Order of two Bloch levels at k = (1, 0) in a centred rectangular lattice with plane group cm

A particle in the infinite continuum has H = −∇² + V, with

V = 1.5 C₁ − C₂
C₁ = cos x sin y
C₂ = sin 2y

The coordinates are the phases bᵢ·r of the conventional cell's reciprocal basis, so ∇² = ∂x² + 1.5∂y², with energies in units of ħ²b₁²/2m. Reciprocal vectors G = (h, j) have integer entries with h + j even, and |G|² = h² + 1.5j².

At Bloch vector k = (1, 0), sector A is even under (x, y) → (−x, y). Sector B is odd under (−x, y). Bound their lowest levels, E_A and E_B, and Δ = E_B − E_A.

Bounds and percentage ranges are rounded outwards (lower limits down, upper ones up). Percentages, and bounds on Δ for this V, come from the printed numbers.

Term by term V ≥ −(1.5×1 + 1×1) = −2.5, and subdividing the cell proves V ≥ v = −2.18.

Sector A has symmetrized waves of kinetic energy 1, 1.5, 1.5, …, of which seven are needed.

function | kinetic energy t | mean square
f₁ = cos x | 1 | 1/2
f₂ = cos y | 1.5 | 1/2
f₃ = sin y | 1.5 | 1/2
f₄ = cos 2x sin y | 5.5 | 1/4
f₅ = cos x cos 2y | 7 | 1/4
f₆ = cos x sin 2y | 7 | 1/4
f₇ = cos 3y | 13.5 | 1/2

C₁f₁ = (1/2) f₃ + (1/2) f₄
C₂f₁ = f₆
Vf₁ = 0.75 f₃ + 0.75 f₄ − f₆
C₁f₃ = (1/2) f₁ − (1/2) f₅
C₂f₃ = (1/2) f₂ − (1/2) f₇
Vf₃ = 0.75 f₁ − 0.5 f₂ − 0.75 f₅ + 0.5 f₇

So f₁ has energy θ = 1, and squared couplings (after normalization) w₃ = 0.75² = 0.5625, w₄ = 0.75²/2 = 0.28125 and w₆ = 1²/2 = 0.5. Orthogonal to f₁ and f₃, H ≥ t + v ≥ 1.5 − 2.18 = −0.68. So E = −0.82 is a lower bound if the Schur complement of H − E on f₁ and f₃ is nonnegative. Each other function lowers that by at most the product of its couplings over t + v − E, which leaves 1/2 × [[a, b], [b, c]], with
a = 1.82 − 0.28125/4.14 − 0.5/5.64 ≥ 1.663
c = 2.32 − 0.25/0.14 − 0.28125/5.64 − 0.25/12.14 ≥ 0.463
b = 0.75
As a > 0 and ac ≥ b², E_A ≥ −0.82. From above, f₁ + u f₃ has energy (1 + 1.5 u + 1.5 u²)/(1 + u²), and u = −0.72 gives E_A ≤ 0.46.

Sector B starts at t = 1, 5.5, 5.5, …, of which six are needed.

function | t | mean square
g₁ = sin x | 1 | 1/2
g₂ = sin 2x sin y | 5.5 | 1/4
g₃ = sin 2x cos y | 5.5 | 1/4
g₄ = sin x sin 2y | 7 | 1/4
g₅ = sin 2x cos 3y | 17.5 | 1/4
g₆ = sin x cos 4y | 25 | 1/4

C₁g₁ = (1/2) g₂
C₂g₁ = g₄
Vg₁ = 0.75 g₂ − g₄
C₁g₄ = (1/4) g₃ − (1/4) g₅
C₂g₄ = (1/2) g₁ − (1/2) g₆
Vg₄ = −0.5 g₁ + 0.375 g₃ − 0.375 g₅ + 0.5 g₆

Here θ = 1, and w₂ = 0.75²/2 = 0.28125 and w₄ = 1²/2 = 0.5. Keeping g₁ and g₄, with E = 0.806 below 5.5 − 2.18:
a = 0.194 − 0.28125/2.514 ≥ 0.0821
c = 3.097 − 0.0703125/2.514 − 0.0703125/14.514 − 0.125/22.014 ≥ 3.0585
b = −0.5
As a > 0 and ac ≥ b², E_B ≥ 0.806. From above, g₁ + u g₄ has energy (1 − u + 3.5 u²)/(1 + 0.5 u²), and u = 0.16 gives E_B ≤ 0.918.

So far 0.346 ≤ Δ ≤ 1.738, which already puts A lower. Now let P project on a sector's n functions of least kinetic energy, listed above or not. Ritz's upper bound ignores the rest. Schur's lower bound keeps the couplings to them, but lowers V to −2.18 among them. Aronszajn's lowers W = V + 2.18 ≥ 0 to WP(PWP)⁻¹PW, and also bounds the second level, which Temple's inequality needs.

sector | n | Ritz (upper) | Schur | Aronszajn | Temple | (upper − best lower)/splitting | time
A | 1 | 1.00 | −0.99 | −0.75 | no bound | 289% | 3 ms
A | 3 | 0.38 | 0.19 | 0.21 | −0.52 | 28% | 3 ms
A | 7 | 0.260 | 0.246 | 0.246 | 0.121 | 2.3% | 4 ms
A | 16 | 0.24831 | 0.24808 | 0.24809 | 0.24364 | 0.036% | 4 ms
A | 36 | 0.24810400 | 0.24810394 | 0.24810394 | 0.24810160 | 9.9×10⁻⁶% | 5 ms
B | 1 | 1.00 | 0.76 | 0.78 | 0.66 | 36% | 3 ms
B | 3 | 0.94 | 0.81 | 0.82 | 0.79 | 20% | 3 ms
B | 8 | 0.85495 | 0.85406 | 0.85409 | 0.85155 | 0.14% | 3 ms
B | 19 | 0.85417464 | 0.85417367 | 0.85417369 | 0.85416655 | 0.00016% | 4 ms

Hence 0.60606969 ≤ Δ ≤ 0.60607070, and A is lower. Among all the levels at this k (uncertified), E_A is band 1 and E_B is band 2.

First-order perturbation theory gives Δ = 0, missing the splitting. Second order gives 1 − 0.5625/0.5 − 0.28125/4.5 − 0.5/6 ≈ −0.2708333 for A, which is provably too low, by about 86% of |Δ|. For B it gives 1 − 0.28125/4.5 − 0.5/6 ≈ 0.8541667, which is provably too low, by 0.0011% to 0.0014% of |Δ|.

By Hellmann–Feynman, ⟨C⟩ is a level's slope in that term's amplitude. Every term has mean 0 in f₁ and g₁. The means in the converged states are uncertified, and the last column is proved.

term | mean in state A | in state B | Δ without the term
C₁ | −0.53 | −0.08 | [−0.000001, 0.000001]
C₂ | 0.30 | 0.16 | [0.532, 0.533]